Five strictly correlated electrons in a dome-shaped dot with a Gaussian core

In the continuous plane, five electrons have a density ρ that is the sum of a part ∝ exp(−r²), holding 0.5, and a part ∝ (1 − r²/16)^(3/2) for r < 4, holding 4.5. Pairs at distance d repel with w = 1/d. V is the least mean repulsion of any plan, a joint distribution of the 5 positions with density ρ.

Bounds on V are rounded outwards (lower ones down, upper ones up), and percentages come from the printed numbers unless stated otherwise.

A first bound uses only ∫r²ρ = 0.5·1 + 4.5·(32/7) = 295/14. As Σ_{i<j} d² = 5Σ|r_i|² − |Σr_i|², the mean d² of the 10 pairs is at most (1/2)·(295/14) ≈ 10.5, and since w is falling and convex in d², V is at least 10 times w at that d²: V ≥ 3.08.

Upper bounds. The mean number N(r) within r is 1, 2, … at r = 1.01, 1.57, 2.11, 2.69. Cut ρ into 2000 thin annuli of equal weight, deal them into 400 equally likely configurations, optimize each one's angles and rotate it at random. Placing electrons at N(r) = t, 1 + t, 2 + t, … for 0 < t < 1 gives V ≤ 3.6728, the zigzag t, 2 − t, 2 + t, 4 − t, 4 + t gives 3.6313, and annealing the deal gives 3.6234 (4 s).

Lower bounds. Suppose w ≥ g = u(r) + u(r′) + Σ_{l≤L} K_l(r, r′) cos lθ at all radii and mutual angles θ, where each kernel K_l is positive semidefinite. Summed over all pairs and self-pairs, its term is a sum of squared multipole moments, which average at least those of ρ (zero for l > 0). So V ≥ 4∫ρu + ½∬ρρK₀ − ½Σ∫ρK_l(r, r). A semidefinite program finds g in 18 radial splines, and interval arithmetic checks it everywhere, lowering it slightly where needed. Gaps to the best plan are relative to its repulsion:
L | unknowns | V ≥ | gap | time | g at r = r′ = 1.8
0 | 171 | 2.9596 | 18% | 5 s | 0.278
1 | 342 | 3.5301 | 2.6% | 4 s | 0.386 + 0.138 cos θ
2 | 513 | 3.6171 | 0.17% | 5 s | 0.436 + 0.202 cos θ + 0.044 cos 2θ
3 | 684 | 3.6190 | 0.12% | 7 s | 0.446 + 0.217 cos θ + 0.053 cos 2θ + 0.005 cos 3θ
4 | 855 | 3.6191 | 0.12% | 8 s | 0.446 + 0.218 cos θ + 0.054 cos 2θ + 0.005 cos 3θ
Terms of g under 0.0005 in size are left out.

So 3.6191 ≤ V ≤ 3.6234. What follows is uncertified. In the best plan, multipole fluctuations account for 3% of the unrounded gap (l = 0), 35% (l = 1), 2% (l = 2), 15% (l = 3) and 5% (l = 4). The rest is any other l, w − g on the plan's pairs, and discretization.

The bound's derivative approximates the Kantorovich potential v = δV/δρ; a trap −v would balance the repulsion. The last three columns are averages over the best plan, for an electron at r and for the count within r:
r | N(r) | ρ | v − v(3.4) | r² × outward force | distance to nearest neighbour | count's variance
0.42 | 0.20 | 0.35 | 1.17 | 0.03 | 2.0 | 0.16
0.75 | 0.60 | 0.30 | 1.08 | 0.18 | 1.9 | 0.24
1.1 | 1.15 | 0.25 | 0.940 | 0.58 | 1.9 | 0.13
1.3 | 1.50 | 0.22 | 0.846 | 0.84 | 1.9 | 0.25
1.6 | 2.05 | 0.18 | 0.700 | 1.24 | 2.0 | 0.39
1.8 | 2.42 | 0.17 | 0.604 | 1.52 | 2.1 | 0.39
2.1 | 2.98 | 0.14 | 0.466 | 1.93 | 2.2 | 0.03
2.4 | 3.52 | 0.12 | 0.339 | 2.32 | 2.3 | 0.35
2.6 | 3.86 | 0.098 | 0.260 | 2.55 | 2.4 | 0.37
3 | 4.43 | 0.065 | 0.120 | 2.96 | 2.6 | 0.25
3.4 | 4.82 | 0.033 | 0 | 3.25 | 2.8 | 0.15

How closely the rounded series for g follow w at r = r′ = 1.8:
θ | w | L = 1 | L = 2 | L = 4
15° | 2.128 | 0.519 | 0.669 | 0.707
30° | 1.073 | 0.506 | 0.633 | 0.662
45° | 0.726 | 0.484 | 0.579 | 0.597
60° | 0.556 | 0.455 | 0.515 | 0.523
75° | 0.456 | 0.422 | 0.450 | 0.452
90° | 0.393 | 0.386 | 0.392 | 0.392
105° | 0.350 | 0.350 | 0.346 | 0.346
120° | 0.321 | 0.317 | 0.313 | 0.315
150° | 0.288 | 0.266 | 0.283 | 0.284
180° | 0.278 | 0.248 | 0.278 | 0.277

Each program's dual is a relaxed pair distribution. In any plan 5 + 2⟨Σ_{i<j} cos lθ⟩ is a mean square, but these distributions need to keep it nonnegative only for l ≤ L:
l | L = 1 | L = 2 | L = 4 | plan
1 | 0.2 | 0.4 | 0.5 | 0.6
2 | −10 | 0.5 | 0.6 | 0.6
3 | 15 | −4 | 0.5 | 1.1
4 | 12 | 18 | 13 | 13
5 | −4 | 0.8 | 2.2 | 4
6 | 5 | 6 | 7 | 3.0

Some of the plan's configurations, as radii and angles from the outermost, with their repulsion before rounding:
2.5 at 0°, 2.3 at 95°, 2.0 at 270°, 1.7 at 182°, 0.29 at 21°: repulsion 3.68
3.0 at 0°, 2.2 at 96°, 2.1 at 267°, 1.4 at 181°, 0.52 at 6°: repulsion 3.65
2.9 at 0°, 2.7 at 112°, 1.6 at 280°, 1.4 at 190°, 0.68 at 49°: repulsion 3.64
3.4 at 0°, 2.5 at 116°, 1.7 at 281°, 1.1 at 192°, 0.82 at 38°: repulsion 3.58
3.1 at 0°, 2.9 at 126°, 1.3 at 290°, 1.2 at 196°, 0.95 at 60°: repulsion 3.61